Exactly solvable pieces for the spin-2 Heisenberg model on a partly triangle-decorated triakis triangular lattice, J = (1/2, 1, 1)

Spins 2 sit on the infinite triakis triangular lattice with an extra site joined to both ends of each bond of one kind. Its 2D cell has six sites (A, B1, B2, C1 to C3), and A(1,0) is A shifted by (1,0) cells. Each cell's 15 bonds form three symmetry classes:
class 1, J₁ = 1/2: A–A(1,0), A–A(0,1), A–A(1,−1) (original bonds, making a connected net)
class 2, J₂ = 1: A–C1, A–C1(0,1), A–C2, A–C2(−1,1), A–C3, A–C3(−1,0) (making a connected net)
class 3, J₃ = 1: A–B1, A–B1(−1,0), A–B1(0,−1), A–B2, A–B2(1,0), A–B2(0,1) (original bonds, making a connected net)
H = Σ J Sᵢ·Sⱼ counts each bond once, with ħ = 1. Bound the ground-state energy per site, e.

Decimal bounds are rounded outwards (lower ones down, upper ones up). Gaps and percentages come from the printed numbers.

Let cₖ be the mean of ⟨S·S⟩ over class k. The classes have 1/2, 1 and 1 bonds per site, so e = (1/4)c₁ + c₂ + c₃. An operator inequality on a small piece, averaged over its symmetry copies, constrains c₁, c₂ and c₃ in any state. Minimizing e under such constraints gives a lower bound. A piece's sites are numbered as listed, and a sum of spins shares its letter with its quantum number.

Single bonds allow −6 ≤ c₁, c₂, c₃ ≤ 4, so e ≥ −27/2, with the optimum c = (−6, −6, −6).

Stars.
(a) On the twelve-arm star {A, B1, B2, C1, C2, C3, B1(−1,0), B1(0,−1), B2(1,0), B2(0,1), C1(0,1), C3(−1,0), C2(−1,1)}, K = S₂+…+S₁₃ and T = S₁+K give S₁·K = (1/2)T(T+1) − (1/2)K(K+1) − 3, with minimum −50 at (K, T) = (24, 22) (next −48 at (23, 21), then −46 at (22, 20)). Its six class-2 and six class-3 bonds give 6c₂ + 6c₃ ≥ −50, which the last optimum's −72 violates.
(b) On the 18-arm star {A, B1, B2, C1, C2, C3, A(1,0), A(−1,0), A(0,1), A(0,−1), B1(−1,0), B1(0,−1), B2(1,0), B2(0,1), C1(0,1), C3(−1,0), A(1,−1), A(−1,1), C2(−1,1)}, K = S₂+…+S₁₉ and T = S₁+K give S₁·K = (1/2)T(T+1) − (1/2)K(K+1) − 3, with minimum −74 at (K, T) = (36, 34) (next −72 at (35, 33), then −70 at (34, 32)). Its six class-1, six class-2 and six class-3 bonds give 6c₁ + 6c₂ + 6c₃ ≥ −74, which the last optimum's −108 violates.
By (a) and (b), e = (1/8)(6c₂ + 6c₃) + (1/24)(6c₁ + 6c₂ + 6c₃) ≥ −25/4 − 37/12 = −28/3, now at c = (−4, −13/3, −4).

Simplices.
(c) On the tetrahedron {A, B1, A(1,0), A(0,1)}, T = S₁+S₂+S₃+S₄ gives S₁·S₂ + S₁·S₃ + S₁·S₄ + S₂·S₃ + S₂·S₄ + S₃·S₄ = (1/2)T(T+1) − 12, with minimum −12 at T = 0 (next −11 at 1, then −9 at 2). Its bonds 1–3, 1–4, 3–4 (class 1) and 1–2, 2–3, 2–4 (class 3) give 3c₁ + 3c₃ ≥ −12, which the last optimum's −24 violates.
The new optimum also rests on a piece of an earlier kind.
(d) On the six-arm star {A, C1, C2, C3, C1(0,1), C3(−1,0), C2(−1,1)}, K = S₂+…+S₇ and T = S₁+K give S₁·K = (1/2)T(T+1) − (1/2)K(K+1) − 3, with minimum −26 at (K, T) = (12, 10) (next −24 at (11, 9), then −22 at (10, 8)). Its six bonds of class 2 give 6c₂ ≥ −26, which the last optimum's −26 just meets.
By (d), (a) and (c), e = (1/24)(6c₂) + (1/8)(6c₂ + 6c₃) + (1/12)(3c₁ + 3c₃) ≥ −13/12 − 25/4 − 1 = −25/3, now at c = (0, −13/3, −4).

Complete multipartite pieces gain nothing, as c = (0, −13/3, −4) still satisfies all 13 inequalities kept for these pieces, which aren't listed here.

Pieces with weighted inner bonds.
(e) On the 5-site piece {A, A(1,0), B1, C3, B2(1,0)}, K = S₁+S₂, L = S₃+S₄+S₅ and T = K+L give 4K·L + 7S₁·S₂ = 2T(T+1) − 2L(L+1) + (3/2)K(K+1) − 42, with minimum −84 at (K, L, T) = (3, 6, 3) and (4, 6, 2) (next −77 at (2, 6, 4)). Its bonds 1–2 (class 1), 1–4, 2–4 (class 2) and 1–3, 1–5, 2–3, 2–5 (class 3), counted with their weights, give 7c₁ + 8c₂ + 16c₃ ≥ −84, which the last optimum's −296/3 violates.
By (d), (a) and (e), e = (1/21)(6c₂) + (1/14)(6c₂ + 6c₃) + (1/28)(7c₁ + 8c₂ + 16c₃) ≥ −26/21 − 25/7 − 3 = −164/21, now at c = (44/21, −13/3, −4).

Trial states give upper bounds.
Put B1, B2, C1, C2 and C3 down and A up in every cell. Then 0 of 3, 6 of 6 and 6 of 6 bonds are antiparallel, so c = (4, −4, −4) and e ≤ −7.
On each antiparallel bond, with i up and j down, now apply exp(−2iθ SˣᵢSʸⱼ), and write s = sin θ, u = cos θ. These gates commute, and a partner of spin S shortens a site's mean spin by u^(2S). Summing 2S over a site's partners gives m = 48 (A), 12 (B1, B2) and 8 (C1, C2, C3). With g = uᵐ⁻¹, a gated bond's ⟨S·S⟩ is multiplied by gᵢgⱼ + s(gᵢ + gⱼ), and any other's by u^(2S) for each partner that its ends don't share:
  c₁ = 4u⁷²
  c₂ = −4u⁵⁴ − 4su⁷ − 4su⁴⁷
  c₃ = −4u⁵⁸ − 4su¹¹ − 4su⁴⁷
At s = 0.04, c ≈ (3.7759, −4.1439, −4.1312) and e ≤ −7.3311.

Each row keeps the pieces above it, except in the last column. Gaps run from the exact fractions above to the −7.3311 of the gated state, relative to its magnitude.
pieces added | inequalities kept for these pieces (the strongest for each left side) | e ≥ | gap | e ≥ from these and single bonds
single bonds | 6 | −13.5000 | 84% | −13.5000
stars | 7 | −9.3334 | 27% | −9.3334
simplices | 4 | −8.3334 | 14% | −11.2500
complete multipartite pieces | 13 | −8.3334 | 14% | −11.0000
pieces with weighted inner bonds | 351 | −7.8096 | 6.5% | −8.5000
The last column also rests on:
  c₁ + 2c₃ ≥ −9, from equal weights on the triangle {A, B1, A(0,1)}
  2c₁ + 2c₂ ≥ −20, from equal weights on the square {A, A(1,0), C3, A(0,1)} (opposite corners first)
  2c₂ + 4c₃ ≥ −28, from equal weights on the complete bipartite graph of 2 + 3 sites {A, A(1,0), B1, C3, B2(1,0)}
  c₁ + 4c₂ ≥ −16, from weights 2 (1–2, 1–3) and 1 (2–3) on the triangle {C1, A, A(0,−1)}
  for simplices, e = c₂ + (1/2)c₃ + (1/4)(c₁ + 2c₃) ≥ −6 − 3 − 9/4 = −45/4
  for complete multipartite pieces, e = (1/4)c₂ + (1/8)(2c₁ + 2c₂) + (1/4)(2c₂ + 4c₃) ≥ −3/2 − 5/2 − 7 = −11
  for pieces with weighted inner bonds, e = (5/16)(−c₁) + (1/8)(c₁ + 4c₂) + (1/16)(7c₁ + 8c₂ + 16c₃) ≥ −5/4 − 2 − 21/4 = −17/2
Of the inequalities kept in all rows together, 366 aren't printed above, as no bound in the table needs them.

So −7.8096 ≤ e ≤ −7.3311. The gated state leaves slack 1.1366 in (d), 0.3494 in (a) and 11.1809 in (e). Multiplied by 1/21, 1/14 and 1/28, that is 11.3%, 5.2% and 83.5% of the gap of 0.4785. With e ≤ −7.3311, single bonds and the lettered inequalities force c₁ ≥ −0.457; −4.334 ≤ c₂ ≤ −2.662; −5.669 ≤ c₃ ≤ −2.883.

Varying J₁ alone also uses:
  c₁ + 4c₂ ≥ −16, as above
  3c₁ + 6c₃ ≥ −19, from weights 2 (1–2, 1–3, 1–4) and 1 (2–3, 2–4, 3–4) on the tetrahedron {B1, A, A(1,0), A(0,1)}
  6c₁ + 15c₃ ≥ −48, from weights 5 (1–2, 1–3, 1–4) and 2 (2–3, 2–4, 3–4) on the tetrahedron {B1, A, A(1,0), A(0,1)}
  19c₁ + 6c₂ + 18c₃ ≥ −81, from weights 7 (1–2) and 3 (1–3, 1–4, 1–5, 1–6, 1–7, 2–3, 2–4, 2–5, 2–6, 2–7, 4–5, 6–7) on the 7-site piece {A, A(1,0), C3, B1, A(0,1), B2(1,0), A(1,−1)}
The bound is then a broken line:
J₁ | optimal c | e ≥
0 to 7/8 | (44/21, −13/3, −4) | −25/3 + (22/21)J₁
7/8 to 9/8 | (4/3, −13/3, −11/3) | −8 + (2/3)J₁
9/8 to 13/10 | (4/7, −29/7, −24/7) | −53/7 + (2/7)J₁
13/10 to 3/2 | (1/3, −49/12, −10/3) | −89/12 + (1/6)J₁
3/2 to 2 | (0, −4, −19/6) | −43/6